Grand potential of free fermions on the bilayer Lieb lattice at T = 1

The infinite bilayer Lieb lattice has sites A to F in each cell (r₁,r₂). The bonds are A–B, A–C, A–C(−1,0), A–E, A–E(0,−1), B–D, B–D(−1,0), B–F, B–F(0,−1), C–D, E–F and their translates, where a bare letter means cell 0. Spinless fermions hop with the one-particle matrix h, whose elements are −1 on every bond, with site energies 0 on A, B and 2 on C, D, E, F measured from the chemical potential. With Boltzmann's constant 1, bound W = 2/3 − T ln 2 − Ω, where Ω is the grand potential per site.

Bounds are rounded outwards (lower ones down, upper ones up), and the gaps between them come from the printed numbers.

Over h's eigenvalues ε, Ω = ⟨ε⟩/2 − T⟨ln 2cosh(ε/2T)⟩. So W is the mean of g(x) = ln cosh((1/2)√x) over the spectrum of x = h². As a sum of T ln(1 + x/ν²) over Matsubara frequencies ν, g has derivatives of alternating sign. The largest absolute row sum of h is 5, so x ≤ 25.

Summing the squares in a row of hᵏ gives the diagonal of h²ᵏ.
At A and B, h²: 5×1² = 5; h⁴: 5² + 8×2² + 4×1² = 61; h⁶: 13² + 4×12² + 8² + 4×6² + 4×3² + 4×2² + 12×1² = 1017; h⁸: 61² + 8×40² + 32² + 4×18² + 4×8² + 24×4² + 4×2² + 4×1² = 19501.
At C, D, E and F, h²: 2² + 3×1² = 7; h⁴: 7² + 4² + 4×2² + 6×1² = 87; h⁶: 22² + 19² + 2×12² + 2×6² + 6×4² + 6×3² + 6×1² = 1361; h⁸: 87² + 72² + 4×40² + 6×24² + 6×16² + 12×4² + 2×2² + 14×1² = 24359.

For k = 0, 1, …, the moments mₖ = ⟨xᵏ⟩ begin 1, 19/3, 235/3, 3739/3, 68219/3, 1344539/3, 27726547/3, 196179729. The means of (25 − x)xᵏ begin 56/3, 80, 712, 25256/3, 120312, 5886928/3.

A Gauss, Radau or Lobatto rule replaces the spectrum by a few weighted nodes with the same moments up to order K, fixing none, one or both ends of x's range as nodes. The others are the roots of a polynomial that is orthogonal under the weight which vanishes at those ends. The rule integrates a Hermite interpolant of g, whose remainder has one sign, so rules with a node at 0 give lower bounds and the others upper bounds.
K = 1: Lobatto gives (56/75) g(0) + (19/75) g(25), so W ≥ 0.459.
   Gauss gives g(19/3), so W ≤ 0.643.
K = 2: Radau gives (344/705) g(0) + (361/705) g(235/19), so W ≥ 0.560.
   Radau gives (392/435) g(30/7) + (43/435) g(25) ≈ 0.4152 + 0.1793, so W ≤ 0.595.
K = 3: Lobatto gives 0.3871 g(0) + 0.55831 g(89/10) + 0.05458 g(25) ≈ 0 + 0.47338 + 0.09898, so W ≥ 0.5723.
   Gauss, from the roots of 43x² − 844x + 1977, gives 0.74529 g(2.7191) + 0.254708 g(16.9088) ≈ 0.22894 + 0.35127, so W ≤ 0.5803.
K = 4: Radau, from the roots of 1977x² − 52187x + 256418, gives 0.3150 g(0) + 0.54548 g(6.5276) + 0.139542 g(19.8694) ≈ 0 + 0.35955 + 0.21589, so W ≥ 0.5754.
   Radau, from the roots of 969x² − 14089x + 23421, gives 0.6296 g(1.914) + 0.33396 g(12.625) + 0.03647 g(25) ≈ 0.1400 + 0.3713 + 0.0661, so W ≤ 0.5774.
K = 5: Lobatto, from the roots of 23421x² − 510591x + 2079590, gives 0.2817 g(0) + 0.51446 g(5.4208) + 0.1798753 g(16.37974) + 0.0239297 g(25) ≈ 0 + 0.290148 + 0.242430 + 0.043398, so W ≥ 0.57597.
   Gauss, from the roots of 30287x³ − 953793x² + 6956926x − 7094444, gives 0.504359 g(1.21405) + 0.3958556 g(9.11854) + 0.09978583 g(21.1592) ≈ 0.072955 + 0.342162 + 0.161335, so W ≤ 0.57646.
K = 6: Radau, from the roots of 7094444x³ − 267563271x² + 2794926017x − 7387600998, gives 0.2441 g(0) + 0.434067 g(4.03527) + 0.2437913 g(11.78815) + 0.0780184 g(21.8911) ≈ 0 + 0.189746 + 0.257276 + 0.129159, so W ≥ 0.57618.
   Radau, from the roots of 5492807x³ − 151340838x² + 947091851x − 763649069, gives 0.4502 g(0.9438) + 0.41305 g(7.8551) + 0.12081 g(18.754) + 0.01593 g(25) ≈ 0.05115 + 0.31684 + 0.17943 + 0.02889, so W ≤ 0.57631.

Gaps are relative to the last row's midpoint, W ≈ 0.576, and K = 9 is skipped.
K | W ≥ | W ≤ | gap/W
6 | 0.57618 | 0.57631 | 0.023%
7 | 0.576236 | 0.576270 | 0.0059%
8 | 0.5762503 | 0.5762591 | 0.0015%
10 | 0.57625413 | 0.57625479 | 0.00011%
11 | 0.57625440 | 0.57625459 | 3.3×10⁻⁵%
These rules and 20 exact moments took 0.2 s. The high-temperature series begins with about 0.79167 − 0.40799 + 0.43275 − 0.59923 ≈ 0.2172, with growing terms from the second on. Over a range of T, K = 8 gives:
T | W ≥ | W ≤
4 | 0.191931 | 0.191932
2 | 0.354987 | 0.354988
1 | 0.576250 | 0.576260
1/2 | 0.78109 | 0.78203
1/4 | 0.9147 | 0.9236

Now reverse the hopping's sign on the E–F bonds.
At A and B, h²: 5×1² = 5; h⁴: 5² + 6×2² + 4×1² = 53; h⁶: 2×12² + 2×10² + 9² + 8² + 2×6² + 2×3² + 6×2² + 14×1² = 761.
At C and D, h²: 2² + 3×1² = 7; h⁴: 7² + 4² + 4×2² + 6×1² = 87; h⁶: 22² + 19² + 2×12² + 2×6² + 6×4² + 2×3² + 10×1² = 1329.
At E and F, h²: 2² + 3×1² = 7; h⁴: 7² + 4² + 2×2² + 6×1² = 79; h⁶: 22² + 15² + 2×10² + 6×4² + 2×2² + 12×1² = 1025.
The moments become 1, 19/3, 73, 3115/3, 16201, 800059/3, …, first differing at m₂. With the same K for both models, it takes K = 4 to prove that this lowers Ω, by W ≥ 0.5829 against the old bound, W ≤ 0.5774.